Delsarte–Yudin and Cohn–Woo three-point bounds for 24 particles on the sphere S² with the Riesz repulsion 1/r⁵

N = 24 classical particles lie on the unit sphere in ℝ³, and r is the chord between two. The energy E sums 1/r⁵ over all 276 pairs, and E₀ is its minimum.

Bounds are rounded outwards (lower ones down, upper ones up). The percentages that pairs and triples leave or close come from the printed bounds, and shares of the slack are rounded so that they add up.

With t = x·y = 1 − r²/2, a pair has f(t) = 1/(2 − 2t)^(5/2). The zonal polynomials of S² are P₁ = t, P₂ = (3t² − 1)/2, P₃ = (5t³ − 3t)/2, P₄ = (35t⁴ − 30t² + 3)/8, P₅ = (63t⁵ − 70t³ + 15t)/8, P₆ = (231t⁶ − 315t⁴ + 105t² − 5)/16, P₇ = (429t⁷ − 693t⁵ + 315t³ − 35t)/16, … By the addition theorem, each structure factor S_k = 1 + (1/12) Σ_pairs P_k(t) is a sum of squares. For h = Σ c_k P_k,
E = 288 c₀ − 12 h(1) + Σ_pairs (f − h) + 12 Σ_(k≥1) c_k S_k,
so E₀ ≥ 288 c₀ − 12 h(1) if h ≤ f and c₁, c₂, … ≥ 0.

Where should h touch f? The uniform moments are ⟨t^j⟩ = 0, 1/3, 0, 1/5, 0, 1/7, 0, 1/9, … If S₁ to S_m vanished, a particle's 23 partners would have Σ t^j = 24⟨t^j⟩ − 1 = −1, 7, −1, 19/5, −1, 17/7, −1, 5/3, … up to j = m. Rule m, the Gauss or Radau quadrature for these sums, puts w partners at each root t of a polynomial. As f's derivatives are nonnegative, its Hermite interpolant there is an h ≤ f. Each has c_k ≥ 0, and proves E₀ ≥ 12 Σ w f. The last column is the rule's own 1 + Σ w P_(m+1)(t), which no real configuration can make negative. All entries are calculated from the unrounded t and w.
m | polynomial | t (w) | f(t) | lower bound | S_(m+1)
1 | 23t + 1 | −1/23 (23) | 0.1589 | 43 | −10
2 | (t + 1)(11t − 3) | −1 (5.71), 3/11 (17.29) | 0.03125, 0.3919 | 83 | −11
3 | 10t² + t − 3 | −3/5 (11.36), 1/2 (11.64) | 0.05459, 1.000 | 147 | −7.0
4 | (t + 1)(15t² − 4t − 3) | −1 (2.5), −1/3 (11.57), 3/5 (8.93) | 0.03125, 0.08611, 1.747 | 200.0 | −6.7
5 | 25t³ + 5t² − 13t − 1 | −0.792 (6.14), −0.076 (9.94), 0.668 (6.91) | 0.04110, 0.1473, 2.784 | 251.6 | −4.2
6 | (t + 1)(35t³ − 5t² − 15t + 1) | −1 (1.33), −0.621 (7.07), 0.066 (8.64), 0.698 (5.95) | 0.03125, 0.05283, 0.2096, 3.531 | 278.9 | −2.8
7 | 70t⁴ + 35t³ − 45t² − 15t + 3 | −0.891 (3.3), −0.465 (6.62), 0.146 (7.55), 0.710 (5.52) | 0.03595, 0.06806, 0.2620, 3.912 | 289.82 | 0.88
At m = 8, the rule has a root outside (−1, 1). Rule 7 has S₉ = 7.4, S₁₀ = 0.36, S₁₁ = −2.2, S₁₂ = 1.2, S₁₃ = −0.013. Imposing S_k ≥ 0 up to k = 24 gives 292.39.

For an explicit h of degree 7, round the nodes to −0.9, −0.9, −0.5, −0.5, 0.1, 0.1, 0.7, 0.7 (doubled where h is tangent). Calculated unrounded and shown to 4 decimals, f's divided differences are
order 0: 0.0355, 0.0355, 0.0642, 0.0642, 0.23, 0.23, 3.5861, 3.5861
order 1: 0.0467, 0.0716, 0.1069, 0.2765, 0.639, 5.5934, 29.8841
order 2: 0.062, 0.0884, 0.2826, 0.6042, 8.2573, 40.4845
order 3: 0.0659, 0.1942, 0.536, 6.3776, 53.712
order 4: 0.1284, 0.3417, 4.868, 39.4454
order 5: 0.2133, 2.8289, 28.8144
order 6: 1.6348, 16.2409
order 7: 9.1289
h = 0.0355 + 0.0467(t + 0.9) + 0.062(t + 0.9)² + 0.0659(t + 0.9)²(t + 0.5) + 0.1284(t + 0.9)²(t + 0.5)² + 0.2133(t + 0.9)²(t + 0.5)²(t − 0.1) + 1.6348(t + 0.9)²(t + 0.5)²(t − 0.1)² + 9.1289(t + 0.9)²(t + 0.5)²(t − 0.1)²(t − 0.7)
= 0.1666 + 0.6003t + 0.6332t² − 2.62t³ − 3.7444t⁴ + 8.9368t⁵ + 18.9796t⁶ + 9.1289t⁷
= 2.3401 + 5.9013 P₁ + 7.3203 P₂ + 6.7968 P₃ + 5.0598 P₄ + 3.0074 P₅ + 1.3146 P₆ + 0.3405 P₇.
Here f − h = (t + 0.9)²(t + 0.5)²(t − 0.1)²(t − 0.7)² f⁽⁸⁾(ξ)/40320 ≥ 0, h(1) = 32.081 and E₀ ≥ 288.9.

Could real particles follow rule 7? Call its shells A, B, C, D. The polynomials ℓ_a = Σ ℓ_ak P_k that are 1 on shell a and 0 on the others are 0.1163 − 0.432 P₁ + 0.3686 P₂ − 0.5656 P₃, 0.3397 − 0.1935 P₁ + 0.0765 P₂ + 1.3084 P₃, 0.2211 − 0.1432 P₁ − 1.2044 P₂ − 1.1193 P₃, 0.3229 + 0.7687 P₁ + 0.7594 P₂ + 0.3765 P₃. Sums of their products would be uniform averages, so a pair in shell c, at t, would carry 24 Σ ℓ_ak ℓ_bk P_k(t)/n_k − ℓ_a(1)δ_bc − ℓ_b(1)δ_ac triangles with the other sides a and b, where n_k = 1, 3, 5, 7 counts harmonics. The table uses the unrounded t and ℓ, and takes each triangle on one of its sides.
ab on c | Gram determinant | count
AA on A | −2.796 | −0.003
AB on A | −1.542 | 0.01
AC on A | −0.378 | 0.013
AD on A | 0.036 | 2.284
BB on A | −0.611 | −0.012
BC on A | 0.089 | 3.468
BD on A | 0.074 | 3.157
CC on A | 0.126 | 3.982
CD on A | −0.504 | 0.089
DD on A | −1.702 | −0.007
BB on B | 0.151 | 2.182
BC on B | 0.609 | 1.783
BD on B | 0.37 | 1.663
CC on B | 0.722 | 1.789
CD on B | 0.162 | 2.25
DD on B | −0.694 | 0.035
CC on C | 0.943 | 1.523
CD on C | 0.483 | 1.717
DD on C | 0.117 | 1.793
DD on D | 0.203 | 2.033
The count is negative for AA on A, BB on A and DD on A. The count is positive, although a negative determinant forbids the triangle, for AB on A, AC on A, CD on A and DD on B.

For three distinct particles x, y, z let u = x·y, v = x·z, p = y·z − uv and q = (1 − u²)(1 − v²). The zonal polynomials of the azimuths about x become Q₀ = 1, Q₁ = p, Q₂ = 2p² − q, Q₃ = 4p³ − 3pq, Q₄ = 8p⁴ − 8p²q + q², Q₅ = 16p⁵ − 20p³q + 5pq², … Averaged over triples, M_k[i, j] = 22⟨u^i v^j Q_k⟩ + ⟨u^(i+j) (1 − u²)^k⟩ is positive semidefinite, by the same addition theorem, and the Gram determinant requires q ≥ p². A semidefinite program adds this up to total degree D, and interval arithmetic verifies its bound.
D | moments | nearest shells t (w) with w > 0.06, uncertified | lower bound | seconds
14 | 146 | …, −0.62 (2.6), −0.42 (4.4), 0.05 (4.6), 0.25 (3.4), 0.71 (5.4) | 292.41 | 8.0
16 | 203 | …, 0.02 (2.9), 0.17 (3.9), 0.32 (1.2), 0.69 (1.1), 0.72 (4.3) | 293.31 | 23

The best of 1000 numerical descents has, numerically, the point group O and the same distances around every particle, with t from −0.96 to 0.737. Its verified energy gives 293.31 ≤ E₀ ≤ 298.61. Pairs alone leave 2.1% of the upper bound. Triples close 0.3% of that at D = 14 and 14.8% at D = 16, leaving 1.8%.

At D = 16 the gain over pairs (uncertified) falls to 94% without q ≥ p², 85% without M₀, 25% without M₁, 43% without M₂, 21% without M₃, 88% without M₄ and 92% without M₅. These tests don't cover the other constraints. S₁ to S₁₀ are 0, 0.00059, 0, 0.00058, 0, 0.0013, 0, 1.7, 5.6, 0.33 in the relaxed optimum (where 0 means under 10⁻⁴) and 0, 0, 0, 0.015, 0, 0.032, 0, 2.2, 4.4, 0.78 in the trial. On the trial, the certificate's slack comes from penalized triangles (66%), the S_k (9%), M₅ (7%) and smaller terms (18%). No pair's slack can exceed the gap, so interval bounds on it show that a ground state has every r ≥ 0.49.